A correlation in the Ising ferromagnet on the bilayer square lattice

The infinite bilayer square lattice has sites A and B in each cell (x,y). The bonds are A–A(1,0), A–A(0,1), A–B, B–B(1,0), B–B(0,1) and their translates, where a bare letter means cell 0. Each site has a spin + or −, and δᵢⱼ is 1 for equal spins and 0 otherwise. The Boltzmann weight has a factor (3/2)^δᵢⱼ for each bond. Up to a shift of the energy's zero, that is H = −ΣJσᵢσⱼ with βJ = 0.203. Bound ⟨δᵢⱼ⟩ on sites B and B(0,1), averaged over the lattice's symmetries, in any periodic Gibbs state.

Bounds are rounded outwards (lower ones down, upper ones up), and the gaps between them come from the printed numbers.

Averaging over lattice symmetries and reversing all spins keeps a state Gibbs. In a Gibbs state any finite set of free sites has Boltzmann probabilities given its boundary (the Dobrushin–Lanford–Ruelle equations), but the boundary's distribution is unknown. So any quantity's average lies between its least and greatest conditional mean, and terms that average to zero by symmetry may be added to it first. The tables give these conditional means, with one boundary state for each distinct row of means, and in each ⟨X⟩ is the wanted average.

Let site 0 = A be free, with the boundary 1 = A(1,0), 2 = A(−1,0), 3 = A(0,1), 4 = A(0,−1), 5 = B. Take X = (δ₀₁ + δ₀₂ + δ₀₃ + δ₀₄)/4.
boundary | odds +:− | X
+++++ | 243:32 | 243/275
++++− | 27:8 | 27/35
+++−+ | 27:8 | 89/140
+++−− | 3:2 | 11/20
++−−+ | 3:2 | 1/2
X is least at ++−−+, so ⟨X⟩ ≥ 1/2. X is greatest at +++++, so ⟨X⟩ ≤ 243/275.

Let sites 0 = A and 1 = A(0,1) be free, with the boundary 2 = A(1,0), 3 = A(−1,0), 4 = A(0,−1), 5 = B, 6 = A(1,1), 7 = A(−1,1), 8 = A(0,2), 9 = B(0,1). Take X = δ₀₁, Y = (δ₀₂ + δ₀₃ + δ₁₆ + δ₁₇)/4 and V = δ₅₉. By symmetry ⟨X⟩ = ⟨Y⟩ and ⟨X⟩ = ⟨V⟩.
boundary | odds ++:+−:−+:−− | X | Y | V | X − (4/9)(X − Y) + (1/26)(X − V) | X + (4/7)(X − Y) + (1/15)(X − V)
++++++++ | 6561:864:864:256 | 0.798 | 0.869 | 1 | 0.822 | 0.744
+++++++− | 729:216:96:64 | 61/85 | 177/221 | 0 | 0.782 | 0.718
++++++−+ | 729:216:96:64 | 61/85 | 177/221 | 1 | 0.744 | 0.651
++++++−− | 243:162:32:48 | 3/5 | 68/97 | 0 | 0.668 | 0.582
+++++−++ | 729:216:96:64 | 61/85 | 599/884 | 1 | 0.689 | 0.722
+++++−+− | 243:162:32:48 | 3/5 | 259/388 | 0 | 0.653 | 0.601
+++++−−+ | 243:162:32:48 | 3/5 | 259/388 | 1 | 0.615 | 0.535
+++++−−− | 486:729:64:216 | 54/115 | 0.6564 | 0 | 0.571 | 0.394
++++−−++ | 243:162:32:48 | 3/5 | 123/194 | 1 | 0.600 | 0.554
++++−−+− | 486:729:64:216 | 54/115 | 216/299 | 0 | 0.600 | 0.356
++++−−−+ | 486:729:64:216 | 54/115 | 216/299 | 1 | 0.562 | 0.290
++++−−−− | 1944:6561:256:1944 | 0.363 | 0.794 | 0 | 0.569 | 0.141
+++−+++− | 81:24:24:16 | 97/145 | 21/29 | 1 | 0.681 | 0.615
+++−++−+ | 81:24:24:16 | 97/145 | 21/29 | 0 | 0.719 | 0.682
+++−++−− | 27:18:8:12 | 3/5 | 8/13 | 1 | 0.591 | 0.565
+++−+−++ | 81:24:24:16 | 97/145 | 71/116 | 0 | 0.669 | 0.7461
+++−+−+− | 27:18:8:12 | 3/5 | 31/52 | 1 | 0.583 | 0.576
+++−+−−+ | 27:18:8:12 | 3/5 | 31/52 | 0 | 0.621 | 0.642
+++−+−−− | 54:81:16:54 | 108/205 | 95/164 | 1 | 0.532 | 0.465
+++−−−++ | 27:18:8:12 | 3/5 | 15/26 | 0 | 0.613 | 0.653
+++−−−+− | 54:81:16:54 | 108/205 | 27/41 | 1 | 0.567 | 0.420
+++−−−−+ | 54:81:16:54 | 108/205 | 27/41 | 0 | 0.606 | 0.487
++−+++−− | 27:18:8:12 | 3/5 | 8/13 | 0 | 0.630 | 0.631
++−++−++ | 81:24:24:16 | 97/145 | 71/116 | 1 | 0.631 | 0.679
++−++−−− | 54:81:16:54 | 108/205 | 95/164 | 0 | 0.570 | 0.532
++−+−−++ | 27:18:8:12 | 3/5 | 15/26 | 1 | 0.574 | 0.587
++−−++−− | 3:2:2:3 | 3/5 | 1/2 | 1 | 0.540 | 0.630
++−−+−++ | 27:8:18:12 | 3/5 | 27/52 | 0 | 0.587 | 0.686
++−−+−−+ | 3:2:2:3 | 3/5 | 1/2 | 0 | 0.579 | 0.697
++−−+−−− | 12:18:8:27 | 3/5 | 25/52 | 1 | 311/585 | 0.641
+−+++−++ | 81:24:24:16 | 97/145 | 1/2 | 1 | 0.581 | 0.743
+−+++−−− | 54:81:16:54 | 108/205 | 1/2 | 0 | 0.535 | 0.577
X − (4/9)(X − Y) + (1/26)(X − V) is least at ++−−+−−−, so ⟨X⟩ ≥ 311/585. X + (4/7)(X − Y) + (1/15)(X − V) is greatest at +++−+−++, so ⟨X⟩ ≤ 0.7461.

Using every such identity gives a linear program for the boundary states' probabilities. Each row below adds one set of free sites, which replaces any that it contains. Gaps are relative to |⟨δᵢⱼ⟩ − 1/2|, the distance from random states, which is 0.117 at the Monte Carlo estimate ⟨δᵢⱼ⟩ ≈ 0.617.
region added | unknowns | ⟨δᵢⱼ⟩ ≥ | ⟨δᵢⱼ⟩ ≤ | gap | time
each single site | 6 | 0.500 | 0.884 | 328% | 0.01 s
A, A(0,1) | 48 | 0.552 | 0.723 | 146% | 0.02 s
A, B | 70 | 0.552 | 0.723 | 146% | 0.04 s
A, A(1,0), A(0,1) | 294 | 0.574 | 0.694 | 103% | 0.2 s
A, B, A(0,1) | 560 | 0.577 | 0.677 | 85% | 1 s
A, B, A(1,0), A(0,1) | 528 | 0.581 | 0.677 | 82% | 0.9 s
A, A(0,1), B(0,1), A(1,1), A(0,2) | 1,088 | 0.587 | 0.677 | 77% | 10 s
A(1,−1), A, A(1,0), B(1,0), A(2,0), A(1,1) | 314 | 0.587 | 0.677 | 77% | 1 s

In row 6, the range is [0.503, 0.776] from one region and its own symmetries alone, the same with identities between single sites and [0.576, 0.679] with those between pairs. The largest shifts, in total variation, that each neighbour alone can cause in a site's distribution sum to as much as 5×1/5 = 1.00, so Dobrushin's criterion does not apply. With the weight (3/2)^(δᵢⱼ) changed to w^(δᵢⱼ), row 6 gives [0.531, 0.537] at w = 8/7, [0.550, 0.568] at w = 5/4, [0.612, 0.905] at w = 2 and [0.634, 0.991] at w = 3.